A particle on a tree of eight sites with one lead

A particle hops with amplitude −1 along the bonds 1–2, 2–3, 2–4, 4–5, 5–6, 6–7, 7–8, and along semi-infinite chains: one at site 4. The graph's sites have energies ε, and the chains' sites 0. Is the bottom of the spectrum, E₀, a bound state below the band edge −2?
  (a) ε = (0, 1, 1, 1, 1, 1, 1, 0)
  (b) ε = (0, 3, 3, 1, 0, 1, 3, 1)
  (c) ε = (0, 0, 0, 0, 0, −1, 0, −1)
  (d) ε = (0, 0, 0, 0, 0, 0, 0, 0)

Bounds are rounded outwards (lower ones down, upper ones up). Percentages come from the rounded numbers as printed.

(a) No hopping is positive, so for any positive ψ, H minus the ratios Hψ/ψ is a sum of squares. The least ratio is therefore a lower bound, even if ψ is not normalizable. Let ψ change by a factor x with each step out along a chain, where the ratio is then −x − 1/x. With x = 1 and ψ = (2, 3, 2, 3, 2, 2, 2, 2), Hψ on the graph is
  −3, 3 − 2 − 2 − 3 = −4, 2 − 3 = −1, 3 − 3 − 2 − 3 = −5, 2 − 3 − 2 = −3, 2 − 2 − 2 = −2, 2 − 2 − 2 = −2, −2
The least ratio is −5/3 there and −2 outside, so E₀ ≥ −2. So nothing binds below the band. Long waves on a chain approach −2, so E₀ = −2.

(b) With x = 1 and ψ = (2, 2, 1, 3, 3, 2, 1, 1), Hψ is
  −2, 6 − 2 − 1 − 3 = 0, 3 − 2 = 1, 3 − 2 − 3 − 3 = −5, −3 − 2 = −5, 2 − 3 − 1 = −2, 3 − 2 − 1 = 0, 1 − 1 = 0
The least ratio is −5/3 there and −2 outside, so E₀ ≥ −2. So nothing binds below the band. Long waves on a chain approach −2, so E₀ = −2.

(c) With x = 4/7 and ψ = (4, 9, 4, 13, 14, 20, 13, 10), Hψ is
  −9, −4 − 4 − 13 = −21, −9, −9 − 14 − 52/7 = −213/7, −13 − 20 = −33, −20 − 14 − 13 = −47, −20 − 10 = −30, −10 − 13 = −23
The least ratio is −33/14 there and −65/28 outside, so E₀ ≥ −33/14 ≥ −2.3572.

For an upper bound, take x = 4/7 and ψ = (1, 3, 1, 5, 6, 8, 5, 4). A chain at site i has the amplitudes ψᵢx, ψᵢx², …, which add ψᵢ²x²/(1 − x²) to the squared norm and −2ψᵢ²x/(1 − x²) to the energy. Over the chains Σψᵢ² = 25, so ⟨H⟩ = [−2(3 + 3 + 15 + 30 + 48 + 40 + 20) − 64 − 16 − 25·(56/33)]/[177 + 25·(16/33)] ≤ −2.3287. As that is below −2, the particle binds.

Hence −2.3572 ≤ E₀ ≤ −2.3287, a gap of 8.7% of the trial state's binding energy (2.3287 − 2 = 0.3287). Numerically (uncertified) E₀ ≈ −2.3348, so the lower bound has 79% of the slack.

(d) With x = 2/3 and ψ = (12, 25, 12, 30, 20, 13, 8, 4), Hψ is
  −25, −12 − 12 − 30 = −54, −25, −25 − 20 − 20 = −65, −30 − 13 = −43, −20 − 8 = −28, −13 − 4 = −17, −8
The least ratio is −13/6 there and −13/6 outside, so E₀ ≥ −13/6 ≥ −2.1667.

For an upper bound, take x = 2/3 and ψ = (3, 7, 3, 9, 6, 4, 2, 1). Over the chains Σψᵢ² = 81, so ⟨H⟩ = [−2(21 + 21 + 63 + 54 + 24 + 8 + 2) − 81·(12/5)]/[205 + 81·(4/5)] = −2902/1349 ≤ −2.1512. As that is below −2, the particle binds.

Hence −2.1667 ≤ E₀ ≤ −2.1512, a gap of 10% of the trial state's binding energy (2.1512 − 2 = 0.1512). Numerically E₀ ≈ −2.1539, so the lower bound has 83% of the slack.